Certified bond orders and spin densities of an acyclic C₁₀H₁₂ non-Kekulé diradical in the extended Hubbard model

The molecule is C₁₀H₁₂, with the SMILES [CH2]C(=C)C(=C)C([CH2])=CC=C. Its 10 carbons, numbered in that order, have one π orbital each, and the nine bonds are 1–2–3, 4–5, 6–7, 8–9–10, 2–4, 4–6 and 6–8. The Hamiltonian is H = −t Σ hᵢⱼ + U Σ nᵢ↑nᵢ↓ + V Σ (nᵢ − 1)(nⱼ − 1), where hᵢⱼ = Σσ (c†ᵢσ cⱼσ + h.c.) hops along a bond. Here t = 1, U = 4 and V = 1.5 on the bonds, so energies are in units of t.

Consider the lowest state of this finite lattice model with 10 π electrons and total spin S = Sᶻ = 1, or the equal mixture if there are several. We bound its expectation values of 12 local operators X, such as h₄₅, Sᶻ₁, n₁↑n₁↓ and S₄·S₅. A bond's order is ⟨hᵢⱼ⟩/2.

Bounds are rounded outwards (lower ones down, upper ones up, after a tiny safety margin that can shift even round values). Ratios and percentages come from the printed numbers.

The Hückel levels are ±2.175, ±1.618, ±1.126, ±0.618 and 0 (twice), so 10 free electrons leave an open shell, with two in the two orbitals at 0. A Lanczos vector of spin 1 over 44,100 determinants shows that the lowest triplet has ⟨H⟩ ≤ −6.4749, against −5.7009 for the best determinant found, a correlation energy of 0.7740. So that triplet's ⟨X⟩ lies between the least and greatest values over all moments that obey its ceiling on ⟨H⟩, make ⟨A†B⟩ a positive semidefinite matrix, and have ⟨A†Z⟩ = 0 for Z = Σnᵢ − 10 and the total Sᶻ − 1 and S⁺. They are also invariant under particle–hole conjugation and the symmetry (1↔3). A and B run over 1, cᵢσ, nᵢ, nᵢ↑nᵢ↓, cᵢ↑cᵢ↓ and the spins Sᵢ and the families below, together with adjoints, spin-rotated images and i ↔ j.

level | added | moments | ⟨H⟩ ≥ | room under the ceiling | room/correlation energy | seconds for all X
1 | nᵢ↓cᵢ↑ on the 10 atoms | 423 | −8.8627 | 2.3878 | 309% | 5.2
2 | Sᶻᵢcⱼ↑ + S⁻ᵢcⱼ↓ on the 9 bonds | 776 | −8.5999 | 2.1250 | 275% | 18
3 | nᵢcⱼ↑ on the 9 bonds; c†ⱼ↓cᵢ↑cᵢ↓ on the 9 bonds | 1918 | −6.6828 | 0.2079 | 27% | 160
4 | stationarity conditions, ⟨[H, A†B]⟩ = 0, true of any eigenstate, for A and B of the form cᵢ↑ or nᵢ↓cᵢ↑ | 2004 | −6.6719 | 0.1970 | 25% | 200

Each end of each interval on ⟨X⟩ has its own verified certificate.

X | free electrons | level 1 | level 2 | level 3 | level 4 | symmetry-averaged trial state
h₁₂ | 1.318 | [−0.36, 1.42] | [−0.24, 1.42] | [0.769, 1.334] | [0.878, 1.228] | 1.145
h₂₄ | 0.712 | [−1.15, 1.99] | [−1.05, 1.97] | [0.145, 1.225] | [0.282, 1.053] | 0.612
h₄₅ | 1.712 | [−1.16, 2.01] | [−0.94, 2.01] | [0.759, 1.823] | [0.891, 1.685] | 1.503
h₄₆ | 0.741 | [−1.16, 2.00] | [−1.05, 1.97] | [0.177, 1.258] | [0.287, 1.115] | 0.634
h₆₇ | 1.459 | [−1.20, 2.01] | [−1.06, 2.01] | [0.465, 1.744] | [0.602, 1.598] | 1.284
h₄₅ − h₂₄ | 1.000 | [−2.48, 2.72] | [−2.32, 2.68] | [−0.280, 1.537] | [−0.043, 1.296] | 0.891
Sᶻ₁ | 0.250 | [−0.31, 0.51] | [−0.31, 0.51] | [0.018, 0.424] | [0.055, 0.383] | 0.306
Sᶻ₂ | 0.000 | [−0.31, 0.50] | [−0.31, 0.50] | [−0.264, 0.192] | [−0.223, 0.093] | −0.098
n₁↑n₁↓ | 0.187 | [−0.01, 0.42] | [−0.01, 0.41] | [0.033, 0.146] | [0.058, 0.122] | 0.082
n₆↑n₆↓ | 0.250 | [0.00, 0.50] | [0.00, 0.50] | [0.087, 0.273] | [0.133, 0.234] | 0.167
S₂·S₄ | −0.048 | [−0.72, 0.72] | [−0.64, 0.22] | [−0.365, 0.104] | [−0.322, 0.091] | −0.083
S₄·S₅ | −0.275 | [−0.75, 0.75] | [−0.74, 0.25] | [−0.590, −0.141] | [−0.525, −0.191] | −0.444

Level 3 proves that the interaction lowers ⟨n₁↑n₁↓⟩. No level proves that bond 4–5 has a higher order than 2–4, that the interaction lowers ⟨S₄·S₅⟩ or that the spin density on atom 2 is negative, as in the trial state. Subtracting level 4's intervals of h₄₅ and h₂₄ would give [−0.162, 1.403], 1.17 times as wide as bounding the difference itself. Stationarity narrows the intervals by 12% for S₂·S₄ up to 46% for n₆↑n₆↓.

A worse trial state raises the ceiling. At level 3 the interval for h₂₄ then grows like this:

ceiling raised by | room | interval | width/√room
0 | 0.2079 | [0.145, 1.225] | 2.4
0.2 | 0.4079 | [−0.067, 1.423] | 2.3
0.6 | 0.8079 | [−0.369, 1.672] | 2.3
3 | 3.2079 | [−1.409, 2.001] | 1.9

From the first row to the third, the width goes as the room to the power 0.47, near the ½ expected if the least energy at fixed ⟨X⟩ is quadratic in ⟨X⟩.